An electron in a disc with a magnetic field and a flux line: local-energy bounds

In effective atomic units, H = ½(−i∇ + A)² acts in the 2D continuum region r < 2, with ψ = 0 at r = 2. The vector potential A_φ = r + (1/3)/r describes a uniform field B = 2 and a line of 1/3 flux quanta at the centre. States go as e^(imφ). The wave function is regular at r = 0. Bound E, the lowest level with m = 0, from both sides. Levels are counted within that sector.

Bounds, including intermediate ones, are rounded outwards (lower ones down, upper ones up). Gaps and shortfalls come from the printed numbers.

Here ½(m/r + A_φ)² = (1/18)/r² + 1/3 + ½r², so the kinetic energy has angular momentum 1/3. Since 1/3 + ½r² ≥ 1/3, and the lowest level without it is at least 1.053, E ≥ 1.386.

Put r = 2x and write the radial function as r^(1/3) f(x). On 0 < x < 1,
  Hf = [−3x f″ − 5f′ + (8x + 48x³)f]/(24x).
The boundary condition is f(1) = 0. If f > 0 inside, E lies between the extremes of the local energy e = Hf/f (Barta). For e to stay finite, f needs f′(0) = 0 and f″(1) = −(5/3)f′(1).

For f = a₀ + a₁x + a₂x² + a₃x³ that means a₁ = 0, a₀ + a₁ + a₂ + a₃ = 0 and 5a₁ + 16a₂ + 33a₃ = 0, so f = 17 − 33x² + 16x³ = (1 − x)(17 + 17x − 16x²). Then e = (83 + 17x + 86x² + 102x³ − 96x⁴)/(51 + 51x − 48x²), which is least near x = 0.17 and greatest at x = 1, so 1.52 ≤ E ≤ 32/9.

Degree 4 allows:
  f = (1 − x)(8 + 8x − 17x² + 7x³) = 8 − 25x² + 24x³ − 7x⁴,
  f′ = −50x + 72x² − 28x³,
  f″ = −50 + 144x − 84x²,
  24x·Hf = 464x − 792x² + 576x³ + 192x⁴ − 1256x⁵ + 1152x⁶ − 336x⁷,
  e = (58 − 41x + 31x² + 55x³ − 102x⁴ + 42x⁵)/(24 + 24x − 51x² + 21x³).
Expand both polynomials in x^j(1 − x)^(5 − j):
j | numerator | denominator | ratio
0 | 58 | 24 | 2.417
1 | 249 | 144 | 1.729
2 | 447 | 285 | 1.568
3 | 482 | 252 | 1.913
4 | 227 | 105 | 2.162
5 | 43 | 18 | 2.389
The denominators are positive, so f has no other zero and e is a weighted mean of the ratios. Rows 2 and 0 prove 1.568 ≤ E ≤ 2.417. Subdivision sharpens that to 1.788 ≤ E ≤ 2.417, with e least near x = 0.39.

Degree 8 does better:
  f = (1 − x)(42 + 42x − 55x² − 55x³ + 41x⁴ + 65x⁵ − 69x⁶ + 19x⁷) = 42 − 97x² + 96x⁴ + 24x⁵ − 134x⁶ + 88x⁷ − 19x⁸,
  f′ = −194x + 384x³ + 120x⁴ − 804x⁵ + 616x⁶ − 152x⁷,
  f″ = −194 + 1152x² + 480x³ − 4020x⁴ + 3696x⁵ − 1064x⁶,
  24x·Hf = 1888x − 4136x³ − 2040x⁴ + 12192x⁵ − 13976x⁶ + 7488x⁷ + 1856x⁸ − 6584x⁹ + 4224x¹⁰ − 912x¹¹,
  e = (236 + 236x − 281x² − 536x³ + 988x⁴ − 759x⁵ + 177x⁶ + 409x⁷ − 414x⁸ + 114x⁹)/(126 + 126x − 165x² − 165x³ + 123x⁴ + 195x⁵ − 207x⁶ + 57x⁷).
Expand both polynomials in x^j(1 − x)^(9 − j):
j | numerator | denominator | ratio
0 | 236 | 126 | 1.8730
1 | 2360 | 1260 | 1.8730
2 | 10103 | 5379 | 1.8782
3 | 23929 | 12792 | 1.8706
4 | 34823 | 18600 | 1.8722
5 | 32562 | 17256 | 1.8870
6 | 19506 | 10368 | 1.8814
7 | 7429 | 3960 | 1.8760
8 | 1668 | 885 | 1.8847
9 | 170 | 90 | 1.8889
Rows 3 and 9 prove 1.8706 ≤ E ≤ 1.8889.

The next level in the sector is Δ ≈ 3.65 higher. Polynomials fitted to flatten e about a numerical solution's energy, checked exactly, give:
degree | lower | upper | gap/Δ | seconds
5 | 1.77 | 2.01 | 0.066 | 0.009
7 | 1.868 | 1.887 | 0.0052 | 0.01
9 | 1.87676 | 1.87735 | 1.6e-4 | 0.01
11 | 1.877041 | 1.877061 | 5.5e-6 | 0.02
14 | 1.877050976 | 1.877051048 | 2.0e-8 | 0.03

At E ≈ 1.877 the eigenfunction's series begins 1 − 2.32x² + 2.39x⁴, and f/42 begins 1 − 2.31x² + 2.29x⁴ + 0.571x⁵. The printed f of degree 8 has ⟨r⟩ ≈ 0.8854, against 0.8850 for the eigenfunction (both uncertified). Its bounds are 0.0050 Δ apart, while its mean energy is only 4.4e-7 Δ above E (from unrounded values). The comparison bound falls short of the best upper bound by 0.13 Δ (potential's minimum).

Local-energy bounds on the same level with ∂ψ/∂r = −σψ at r = 2:
σ | lower | upper
0 | 1.3981 | 1.3982
0.5 | 1.5167 | 1.5168
5 | 1.7737 | 1.7738
∞ (ψ = 0) | 1.8770 | 1.8771